The best shape of cluster for the Hubbard model on the square bilayer at n = 7/8

Spin-½ electrons move on an infinite two-dimensional lattice with sites A and B in each cell. Each cell's bonds, with the far end's cell offset in brackets, are of two types:
  α: A–A(1,0), B–B(1,0), A–A(0,1), B–B(0,1), with t = 1
  β (between the layers): A–B, with t = 0.7
Each site has five bonds.

  H = −Σ_bonds t T_ij + Σ_sites U d_i,

with T_ij = Σ_σ (c†_iσ c_jσ + h.c.), n_i = n_i↑ + n_i↓ and d_i = n_i↑ n_i↓. Here U = 1. There are n = 7/8 electrons per site, or 7/4 per cell, and e is the ground-state energy per site.

Which of these clusters of five sites gives the highest lower bound on e? Sites are named by position, so B10 is site B of cell (1,0).
  (a) A00 B00 A01 A11 B11
  (b) A00 B00 A01 A11 A12
  (c) A01 B01 A02 A10 A11
  (d) A01 B01 A10 A11 A12
  (e) A00 A01 B01 A02 A11
  (f) A00 A01 B01 A02 B11
  (g) A00 B00 A01 B10 A11
  (h) A00 B00 A01 B01 A10
  (i) A00 B00 A01 A10 A11

Bounds are rounded outwards (lower ones down, upper ones up). Gaps come from the printed numbers.

Averaging a ground state over the lattice's symmetries keeps its energy and gives equivalent terms equal means. All sites are equivalent. So if a cluster operator h has the same total coefficient, for each type of term, as one cell of H − μ Σ n_i, then 2e − 1.75μ = ⟨h⟩, which is at least the lowest level λ of h over all sectors of particle number and Sᶻ. Each bound has its own best μ, and a cluster's means refer to a mixture of the lowest states of h with the right density. A cell has four α bonds and one β bond, so with the sites numbered as listed, equal weights are:
cluster | bonds | shape | weight of a bond (α, β) | of a site
(a) | α 13 34, β 12 45 | path | 2, 1/2 | 2/5
(b) | α 13 34 45, β 12 | path | 4/3, 1 | 2/5
(c) | α 13 15 45, β 12 | tree | 4/3, 1 | 2/5
(d) | α 14 34 45, β 12 | tree | 4/3, 1 | 2/5
(e) | α 12 24 25, β 23 | star | 4/3, 1 | 2/5
(f) | α 12 24 35, β 23 | tree | 4/3, 1 | 2/5
(g) | α 13 24 35, β 12 | path | 4/3, 1 | 2/5
(h) | α 13 15 24, β 12 34 | 4-ring, one dangling site | 4/3, 1/2 | 2/5
(i) | α 13 14 35 45, β 12 | 4-ring, one dangling site | 1, 1 | 2/5

Upper bounds come from trial states. Uncorrelated sites, filled at random so as to minimize just the on-site terms, have energy 0. A Hartree–Fock state with no appreciable local spins and about equal densities on all sites gives e ≤ −1.5203. Separate strips holding 4/5 of the bonds, in matrix-product states of bond dimension 50, give e ≤ −1.2202. A gap is the distance from a lower bound to −1.5203, relative to the energy 1.5203 gained over the uncorrelated sites.

Each bound is at its best μ. N lists the particle numbers in one optimal mixture, with uncertified probabilities.
cluster | equal weights | optimized weights | gap | N | seconds
(a) | −3.0224 | −2.9738 | 96% | 4 (0.625), 5 (0.375) | 0.2
(b) | −3.0160 | −2.9152 | 92% | 4 (0.625), 5 (0.375) | 0.3
(c) | −2.9487 | −2.6775 | 76% | 3 (0.08), 4 (0.46), 5 (0.46) | 0.4
(d) | −2.7250 | −2.6109 | 72% | 3 (0.16), 4 (0.30), 5 (0.54) | 0.3
(e) | −2.3004 | −2.2152 | 46% | 2 (0.020), 3 (0.380), 4 (0.075), 5 (0.284), 6 (0.217), 7 (0.021), others (0.003) | 0.3
(f) | −3.1075 | −2.7098 | 78% | 2 (0.08), 3 (0.05), 4 (0.43), 5 (0.37), 6 (0.02), 7 (0.04), 8 (0.01) | 0.3
(g) | −3.1590 | −2.9853 | 96% | 4 (0.625), 5 (0.375) | 0.2
(h) | −3.0582 | −2.7094 | 78% | 4 (0.625), 5 (0.375) | 0.5
(i) | −2.3595 | −2.2543 | 48% | 3 (0.031), 4 (0.565), 5 (0.402), others (0.002) | 0.3

Cluster (e) is best either way. More bonds do not settle it: (h) has 5, against 4 in (e). Reweighting helps (f) most, by 0.3977.

The weights of (g), at μ = −0.12, round to
  h = −2.09 T_13 − 0.33 T_24 − 1.58 T_35 − 0.7 T_12 + 0.54 d_1 + 0.23 d_2 + 1.04 d_3 + 0.01 d_4 + 0.18 d_5 + 0.03 n_1 + 0.05 n_2 + 0.28 n_3 − 0.08 n_4 − 0.04 n_5.
With 0, 1, 2, … electrons the lowest levels are about 0.00, −2.55, −4.84, −5.32, −5.760, −5.762, −5.737, −5.07, −4.32, −1.10, 2.48. The proved minimum gives e ≥ [−5.7620 − 0.12 × 1.75]/2 = −2.9860. A separate certificate, not shown, has less rounded coefficients, and its own minimum over all particle numbers gives −2.9853.

The weights of (i), at μ = −0.18, round to
  h = −2.41(T_13 + T_14)/2 − 1.59(T_35 + T_45)/2 − 0.7 T_12 + 1.37 d_1 + 0.18 d_2 + 0.45 d_5 − 0.04 n_1 + 0.3 n_2 + 0.1 n_5.
The levels are about 0.00, −2.12, −4.08, −4.193, −4.194, −4.194, −4.194, −3.45, −2.59, −0.10, 2.72. The proved minimum gives e ≥ [−4.1937 − 0.18 × 1.75]/2 ≥ −2.2544. A separate certificate with less rounded coefficients gives −2.2543.

For (e), at μ = 0.12, h is the sum over rows of the coefficient times the average of the operators.
operators | equal share | mean at equal shares (uncertified) | optimized coefficient, rounded
d_i, total 2:
  d_1, d_4, d_5 | 3/5 | 0.09 | 0
  d_2 | 1/5 | 0.24 | 2
  d_3 | 1/5 | 0.04 | 0
n_i, total −0.24:
  n_1, n_4, n_5 | 3/5 | 0.80 | 0
  n_2 | 1/5 | 0.99 | −0.24
  n_3 | 1/5 | 1.00 | 0
The terms that leave no choice add −4(T_12 + T_24 + T_25)/3 − 0.7 T_23.
The levels are about 0.00, −2.54, −4.640, −4.640, −4.640, −4.640, −4.640, −4.640, −4.640, −1.93, 1.52. The proved minimum gives e ≥ [−4.6405 + 0.12 × 1.75]/2 ≥ −2.2153. A separate certificate with less rounded coefficients gives −2.2152. Equal weights let ⟨n_3⟩ exceed ⟨n_1⟩ by 0.20, and the optimum brings both to about 0.88.

The gap 0.6949 of (e) splits among the terms of H by the difference of their uncertified means:
term | coefficient per site | mean in the bound | in the best trial state | part of the gap
T_ij on α bonds | −2 | 1.091 | 0.757 | 0.668
T_ij on β bonds | −0.35 | 0.573 | 0.564 | 0.003
d_i | 1 | 0.167 | 0.191 | 0.024

Two shapes can share H, each adding its own λ. Pairing (e) with (i) gives −2.1675, and pairing it with (a), (b), (c), (d), (f), (g) or (h) gains nothing at this precision.

Result: −2.1675 ≤ e ≤ −1.5203, a gap of 43%. The lower bound comes from pairing (e) with (i), by a separate certificate that is not shown.

With U tripled, the optimized bounds become (a) −2.6447, (b) −2.5859, (c) −2.3585, (d) −2.2949, (e) −1.9282, (f) −2.4032, (g) −2.6563, (h) −2.4004 and (i) −1.9610, so the lead is unchanged.